Uncertainty principles compared for a three-term power-law potential in three dimensions

(a) A particle in three dimensions has H = −∇² + V with V = r³/4 − r/4 − 4/r (ħ²/2m = 1). E₀ is its lowest energy. Find which inequalities for the kinetic energy T bound E₀, and how well.
(b) As in (a), with V = 2r³ − r/4 − 4/r.

Bounds are rounded outwards (lower ones down, upper ones up). Gaps and percentages come from the rounded numbers as printed.

(a) The ground state has no node, so work among radial states. Here ∇²ψ = ψ″ + 2ψ′/r, with weight r².

The radial field r^q has divergence (q + 2)r^(q − 1), so Cauchy–Schwarz gives 4T⟨r^(2q)⟩ ≥ (q + 2)²⟨r^(q − 1)⟩². The power means ⟨r^k⟩^(1/k) grow with k.

Hardy, q = −1. T ≥ (1/4)⟨1/r²⟩, so H ≥ U = r³/4 − r/4 − 4/r + 1/(4r²), and
  r²(U + 257/16) = r⁵/4 − r³/4 + 257r²/16 − 4r + 1/4 = (r − 1/8)²[(r − 3)²(r/4 + 25/16) + 1763r/256 + 31/16] + r²/512 + 61r/16384 ≥ 0
gives E₀ ≥ −257/16 > −16.063.

Coulomb, q = 0. With s = 1/⟨1/r⟩, T ≥ 1/s². But ⟨r⟩ ≥ s points the wrong way for −r/4, so the minimum of s³/4 − s/4 − 4/s + 1/s², about −4.094, is not shown to be a bound.

Heisenberg, q = 1. With s = √⟨r²⟩, T ≥ 9/(4s²). But ⟨1/r⟩ ≥ 1/s points the wrong way for −4/r, so the minimum of s³/4 − s/4 − 4/s + 9/(4s²), about −1.750, is not shown to be a bound. Numerically it lies above E₀.

Sharing T. A share α holds off the attraction, as αT − 4⟨1/r⟩ ≥ −4/α by q = 0, and the rest uses q = 1, with s = √⟨r²⟩ and T ≥ 9/(4s²). The best share is near 0.99. For α = 29/30 the rest is at least F = s³/4 − s/4 + 3/(40s²), and
  s²(F − 1/50) = s⁵/4 − s³/4 − s²/50 + 3/40 = (s − 4/5)²(s³/4 + 2s²/5 + 23s/100 + 23/250) + 403/25000 ≥ 0
gives E₀ ≥ −120/29 + 1/50 = −5971/1450 > −4.118.

Upper bound. The mean energy of any trial state is at least E₀. The state ψ = e^(−ar) has ⟨rⁿ⁺¹⟩/⟨rⁿ⟩ = (n + 3)/(2a), and kinetic energy a². So ⟨H⟩ = a² + 15/(8a³) − 3/(8a) − 4a, which has a minimum near a = 2.10, and a = 13/6 gives E₀ ≤ 169/36 + 405/2197 − 9/52 − 26/3 < −3.960.

A more flexible state does better. Take ψ = (1 + 5r/8)φ with φ = e^(−5r/2), so that ψ′/φ = −25r/16 − 15/8. Averaging over the normalized φ², ⟨rⁿ⁺¹⟩/⟨rⁿ⟩ = (n + 3)/5, so ⟨1/r⟩ = 5/2, ⟨r⟩ = 3/5, ⟨r²⟩ = 12/25, ⟨r³⟩ = 12/25, ⟨r⁴⟩ = 72/125 and ⟨r⁵⟩ = 504/625. Then
  norm = ⟨25r²/64 + 5r/4 + 1⟩ = 3/16 + 3/4 + 1 = 31/16
  kinetic = ⟨625r²/256 + 375r/64 + 225/64⟩ = 75/64 + 225/64 + 225/64 = 525/64
  potential = ⟨25r⁵/256 + 5r⁴/16 + 39r³/256 − 5r²/16 − 29r/16 − 5 − 4/r⟩ = 63/800 + 9/50 + 117/1600 − 3/20 − 87/80 − 5 − 10 = −25449/1600
and E₀ ≤ (525/64 − 25449/1600)/(31/16) = −3081/775 < −3.975.

So −4.118 ≤ E₀ ≤ −3.975, a gap of 3.3% of the kinetic energy (4.34). Numerically (uncertified) E₀ ≈ −3.9816. On the same scale the lower bounds −16.063 and −4.118 miss it by 278% and 3.1%, and the upper bounds −3.960 and −3.975 by 0.50% and 0.15%.

(b) Hardy, q = −1. T ≥ (1/4)⟨1/r²⟩, so H ≥ U = 2r³ − r/4 − 4/r + 1/(4r²), and
  r²(U + 1027/64) = 2r⁵ − r³/4 + 1027r²/64 − 4r + 1/4 = 16(r − 1/8)² + r²(r − 1/4)²(2r + 3/4) + r⁴/4 ≥ 0
gives E₀ ≥ −1027/64 > −16.05.

Coulomb, q = 0. With s = 1/⟨1/r⟩, T ≥ 1/s². But ⟨r⟩ ≥ s points the wrong way for −r/4, so the minimum of 2s³ − s/4 − 4/s + 1/s², about −3.894, is not shown to be a bound.

Heisenberg, q = 1. With s = √⟨r²⟩, T ≥ 9/(4s²). But ⟨1/r⟩ ≥ 1/s points the wrong way for −4/r, so the minimum of 2s³ − s/4 − 4/s + 9/(4s²), about −0.6800, is not shown to be a bound. Numerically it lies above E₀.

Sharing T. A share α holds off the attraction, as αT − 4⟨1/r⟩ ≥ −4/α by q = 0, and the rest uses q = 1, with s = √⟨r²⟩ and T ≥ 9/(4s²). The best share is near 0.86. For α = 5/6 the rest is at least F = 2s³ − s/4 + 3/(8s²), and
  s²(F − 5/4) = 2s⁵ − s³/4 − 5s²/4 + 3/8 = (s − 2/3)²(2s³ + 8s²/3 + 29s/12 + 157/204) + (8/459)(s − 11/8)² ≥ 0
gives E₀ ≥ −24/5 + 5/4 = −71/20 = −3.55.

Upper bound. The state ψ = e^(−ar) has ⟨rⁿ⁺¹⟩/⟨rⁿ⟩ = (n + 3)/(2a), and kinetic energy a². So ⟨H⟩ = a² + 15/a³ − 3/(8a) − 4a, which has a minimum near a = 2.52, and a = 5/2 gives E₀ ≤ 25/4 + 24/25 − 3/20 − 10 = −147/50 = −2.94.

A more flexible state does better. Take ψ = (1 + 5r/3)φ with φ = e^(−10r/3), so that ψ′/φ = −50r/9 − 5/3. Averaging over the normalized φ², ⟨rⁿ⁺¹⟩/⟨rⁿ⟩ = 3(n + 3)/20, so ⟨1/r⟩ = 10/3, ⟨r⟩ = 9/20, ⟨r²⟩ = 27/100, ⟨r³⟩ = 81/400, ⟨r⁴⟩ = 729/4000 and ⟨r⁵⟩ = 15309/80000. Then
  norm = ⟨25r²/9 + 10r/3 + 1⟩ = 3/4 + 3/2 + 1 = 13/4
  kinetic = ⟨2500r²/81 + 500r/27 + 25/9⟩ = 25/3 + 25/3 + 25/9 = 175/9
  potential = ⟨50r⁵/9 + 20r⁴/3 + 47r³/36 − 5r²/6 − 409r/36 − 40/3 − 4/r⟩ = 1701/1600 + 243/200 + 423/1600 − 9/40 − 409/80 − 40/3 − 40/3 = −17677/600
and E₀ ≤ (175/9 − 17677/600)/(13/4) = −1387/450 < −3.08.

So −3.55 ≤ E₀ ≤ −3.08, a gap of 8.0% of the kinetic energy (5.84). Numerically (uncertified) E₀ ≈ −3.134. On the same scale the lower bounds −16.05 and −3.55 miss it by 221% and 7.1%, and the upper bounds −2.94 and −3.08 by 3.3% and 0.92%.